A rotor, row by row in Fourier space

(a) A particle on a ring has H = p² + V on 2π-periodic functions, with p = −i d/dθ and V = −2 cos θ − 4 cos 2θ. Enclose its lowest energy E₀.
(b) As in (a), with H = (p − 1/4)² + V.

Bounds are rounded outwards (lower ones down, upper ones up). Gaps and percentages come from the rounded numbers as printed.

(a) On e^(inθ), H has the diagonal dₙ = n², with −1 at distance 1 and −2 at distance 2. For weights wₙ > 0, 2|ab| ≤ ta² + b²/t with t = wₘ/wₙ on each link shows that H ≥ E if (dₙ − E)wₙ ≥ Σ|Hₙₘ|wₘ, summed over m ≠ n, in every row. Start from w = 1 and raise the weights to the least integers that work.

For E = −7/2 the weights are 2, 4, 7, 9, 7, 4, 2 at n = −3, …, 3, and by symmetry half the rows suffice:
  n = 0: (7/2)·9 = 63/2 ≥ (7 + 7) + 2(4 + 4) = 30
  n = 1: (9/2)·7 = 63/2 ≥ (9 + 4) + 2(7 + 2) = 31
  n = 2: (15/2)·4 = 30 ≥ (7 + 2) + 2(9 + 1) = 29
  n = 3: (25/2)·2 = 25 ≥ (4 + 1) + 2(7 + 1) = 21
Further out w = 1, the left side is at least 39/2 and the right at most 13. So E₀ ≥ −7/2 = −3.5.

For E = −10/3 the weights are 2, 5, 12, 21, 27, 21, 12, 5, 2 at n = −4, …, 4, and by symmetry half the rows suffice:
  n = 0: (10/3)·27 = 90 ≥ (21 + 21) + 2(12 + 12) = 90
  n = 1: (13/3)·21 = 91 ≥ (27 + 12) + 2(21 + 5) = 91
  n = 2: (22/3)·12 = 88 ≥ (21 + 5) + 2(27 + 2) = 84
  n = 3: (37/3)·5 = 185/3 ≥ (12 + 2) + 2(21 + 1) = 58
  n = 4: (58/3)·2 = 116/3 ≥ (5 + 1) + 2(12 + 1) = 32
Further out w = 1, the left side is at least 85/3 and the right at most 15. So E₀ ≥ −10/3 > −3.334.

The amplitudes 1, 2, 5, 9, 11, 9, 5, 2, 1 from n = −4 give E₀ ≤ [16 + 36 + 100 + 81 + 81 + 100 + 36 + 16 − 2(2 + 10 + 45 + 99 + 99 + 45 + 10 + 2) − 4(5 + 18 + 55 + 81 + 55 + 18 + 5)]/(1 + 4 + 25 + 81 + 121 + 81 + 25 + 4 + 1) = −158/49 < −3.224.

So −3.334 ≤ E₀ ≤ −3.224, a gap of 4.0% of the zero-point energy (2.75). Numerically (uncertified) E₀ ≈ −3.2504. On the same scale the lower bounds −3.500 and −3.334 miss it by 9.1% and 3.0%, and the upper by 0.96%.

(b) On e^(inθ), H has the diagonal dₙ = (n − 1/4)², with −1 at distance 1 and −2 at distance 2.

For E = −7/2 the weights are 2, 4, 8, 11, 10, 6, 3, 2 at n = −3, …, 4:
  n = −3: (225/16)·2 = 225/8 ≥ (1 + 4) + 2(1 + 8) = 23
  n = −2: (137/16)·4 = 137/4 ≥ (2 + 8) + 2(1 + 11) = 34
  n = −1: (81/16)·8 = 81/2 ≥ (4 + 11) + 2(2 + 10) = 39
  n = 0: (57/16)·11 = 627/16 ≥ (8 + 10) + 2(4 + 6) = 38
  n = 1: (65/16)·10 = 325/8 ≥ (11 + 6) + 2(8 + 3) = 39
  n = 2: (105/16)·6 = 315/8 ≥ (10 + 3) + 2(11 + 2) = 39
  n = 3: (177/16)·3 = 531/16 ≥ (6 + 2) + 2(10 + 1) = 30
  n = 4: (281/16)·2 = 281/8 ≥ (3 + 1) + 2(6 + 1) = 18
Further out w = 1, the left side is at least 345/16 and the right at most 13. So E₀ ≥ −7/2 = −3.5.

For E = −10/3 the weights are 2, 5, 12, 22, 31, 27, 16, 7, 3 at n = −4, …, 4:
  n = −4: (1027/48)·2 = 1027/24 ≥ (1 + 5) + 2(1 + 12) = 32
  n = −3: (667/48)·5 = 3335/48 ≥ (2 + 12) + 2(1 + 22) = 60
  n = −2: (403/48)·12 = 403/4 ≥ (5 + 22) + 2(2 + 31) = 93
  n = −1: (235/48)·22 = 2585/24 ≥ (12 + 31) + 2(5 + 27) = 107
  n = 0: (163/48)·31 = 5053/48 ≥ (22 + 27) + 2(12 + 16) = 105
  n = 1: (187/48)·27 = 1683/16 ≥ (31 + 16) + 2(22 + 7) = 105
  n = 2: (307/48)·16 = 307/3 ≥ (27 + 7) + 2(31 + 3) = 102
  n = 3: (523/48)·7 = 3661/48 ≥ (16 + 3) + 2(27 + 1) = 75
  n = 4: (835/48)·3 = 835/16 ≥ (7 + 1) + 2(16 + 1) = 42
Further out w = 1, the left side is at least 1243/48 and the right at most 20. So E₀ ≥ −10/3 > −3.334.

The amplitudes 1, 2, 5, 9, 13, 11, 7, 3, 1 from n = −4 give E₀ ≤ [289/16 + 169/4 + 2025/16 + 2025/16 + 169/16 + 1089/16 + 2401/16 + 1089/16 + 225/16 − 2(2 + 10 + 45 + 117 + 143 + 77 + 21 + 3) − 4(5 + 18 + 65 + 99 + 91 + 33 + 7)]/(1 + 4 + 25 + 81 + 169 + 121 + 49 + 9 + 1) = −1187/368 < −3.225.

So −3.334 ≤ E₀ ≤ −3.225, a gap of 4.0% of the zero-point energy (2.75). Numerically (uncertified) E₀ ≈ −3.2503. On the same scale the lower bounds −3.500 and −3.334 miss it by 9.1% and 3.0%, and the upper by 0.92%.